The ground-state spin of Fe₇ as a sulfide-bridged trigonal prism with one end capped

Site 1 is Fe²⁺ (s = 2); sites 2…7 are Fe³⁺ (s = 5/2). H = Σ J Sᵢ·Sⱼ over 12 bonds (model values, cm⁻¹):
J = 400 on 2–3, 2–4, 3–4
J = 300 on 5–6, 5–7, 6–7
J = 250 on 2–5, 3–6, 4–7
J = 100 on 1–2, 1–3, 1–4
Without diagonalizing, which total spin from 0 to 17 has the least energy E(S)? M is the total Sᶻ.

Bounds, including those in the coupled state's steps, are rounded outwards (lower ones down, upper ones up). Differences and the percentage come from the printed bounds.

Lieb–Mattis fails on the loop 1–2–3–1, with its 3 antiferromagnetic bonds. A best collinear state turns 3, 4, 5 down and frustrates 1–2, 3–4, 6–7, for an energy −19312.5 + 2×4875 = −9562.5 and |M| = 2.

S(A) sums the spins on the sites A, and a ⊗ b → c gives the sizes of two spins and of their sum. In a coupled state Sᵢ acts as gᵢS(A) (projection theorem), with g = 1 at first. Joining A to B adds the energy K times the product S(A)·S(B), where K = Σ J gᵢgⱼ over the bonds between them:
  Align S(3,7) to 5: g = 1/2.
  S(3,7) with S₄, 5 ⊗ 5/2 → 5/2: product (8.75 − 30 − 8.75)/2 = −15, K = 400×(1/2) + 250×(1/2) = 325, energy −4875; g scales by (30 − 15)/8.75 = 12/7 and −5/7.
  S(3,4,7) with S₆, 5/2 ⊗ 5/2 → 1: product (2 − 8.75 − 8.75)/2 = −7.75, K = 250×(6/7) + 300×(6/7) = 3300/7, energy −25575/7; g scales by 1/2 and 1/2.
  S₂ with S(3,4,6,7), 5/2 ⊗ 1 → 7/2: product (15.75 − 8.75 − 2)/2 = 2.5, K = 400×(3/7) + 400×(−5/14) = 200/7, energy 500/7; g scales by (8.75 + 2.5)/15.75 = 5/7 and 2/7.
  S(2,3,4,6,7) with S₅, 7/2 ⊗ 5/2 → 1: product (2 − 15.75 − 8.75)/2 = −11.25, K = 250×(5/7) + 300×(1/7) + 300×(6/49) = 12650/49, energy < −2904; g scales by (15.75 − 11.25)/2 = 9/4 and −5/4.
  S₁ with S(2…7), 2 ⊗ 1 → 1: product (2 − 6 − 2)/2 = −3, K = 100×(45/28) + 100×(27/98) + 100×(−45/196) = 8100/49, energy −24300/49.
So min E ≤ −4875 − 25575/7 + 500/7 − 2904 − 24300/49 < −11857, with S = 1. A matrix-product state certifies E(2) ≤ −13598. Any sector with a lower bound above that is out.

Split H − 1000M into solvable pieces, whose minima add up to a lower bound. M′ is a piece's own M:
  250 S₂·S₅ − 250M′ is least at 5/2 ⊗ 5/2 → 0: 250×(−8.75) − 250×0 = −2187.5; likewise S₃·S₆ and S₄·S₇
  150 S(2,3,4)² − 400M′ is least at spin 1/2: 150×0.75 − 400×(1/2) = −87.5
  150 S(5,6,7)² − 750M′ is least at spin 3/2: 150×3.75 − 750×(3/2) = −562.5
  50 S(1,2,3,4)² − 350M′ is least at spin 5/2: 50×8.75 − 350×(5/2) = −437.5
Bonds in several pieces get their full J: 300 + 100 = 400 on 2–3 (and bonds equivalent by symmetry). The pieces' fields total 350 on 1; 400 + 350 + 250 = 1000 on 2, 3, 4; 750 + 250 = 1000 on 5, 6, 7. The field missing on single spins costs at most 650×2 = 1300. Subtract the squares' s(s+1) terms, 9487.5. The sum is −3×2187.5 − 87.5 − 562.5 − 437.5 − 1300 − 9487.5 = −18437.5, so at M = S, E(S) ≥ −18437.5 + 1000S. That reaches −13598 at S ≈ 4.84, and excludes S ≥ 5.

A moment bound minimizes ⟨H⟩ requiring only ⟨O†O⟩ ≥ 0 for spin polynomials O of a given degree (at degree 3, scalars and vectors on connected sites), and that S² acts as S(S+1) in the moments used. Optimality adds two facts about a sector's lowest state: ⟨[H, Sᵢ·Sⱼ×Sₖ]⟩ = 0, and ⟨[O, [H, O]]⟩ ≥ 0 for O = Σ c Sᵢ·Sⱼ. Certified bounds on E(S) (costs are for S = 2), with a dash where one wasn't run:
S | multiplets | degree 1 (6 moments, <0.1 s) ≥ | degree 2 (56, <0.1 s) ≥ | + optimality (56, <0.1 s) ≥ | + degree 3 (286, 0.2 s) ≥ | trial ≤
0 | 475 | −15286 | −13373 | – | – | –
1 | 1365 | −15765 | −13768 | −13664 | −13472 | −13434
2 | 2085 | −15793 | −13898 | −13795 | −13602 | −13598
3 | 2555 | −15556 | −13554 | −13452 | −13258 | −13217
4 | 2745 | −15059 | −12946 | – | – | –
The spins not listed are already excluded.

Degree 1 removes none; degree 2 removes S = 0, 3 and 4; optimality removes none; degree 3 removes S = 1. E(2) is enclosed to 4 cm⁻¹ (0.029% of 13598). So the ground state has S = 2, as the collinear state suggests. The lowest level of another spin lies between −13472 + 13598 = 126 and −13434 + 13602 = 168 cm⁻¹ higher.

Uncertified mean ⟨Sᶻᵢ⟩ at M = S = 2 in the last relaxation (trial state in brackets): 1.99 (1.99) on {1}, −0.09 (−0.09) on {2,3,4}, 0.09 (0.09) on {5,6,7}. Over all sites they add up to M, apart from rounding.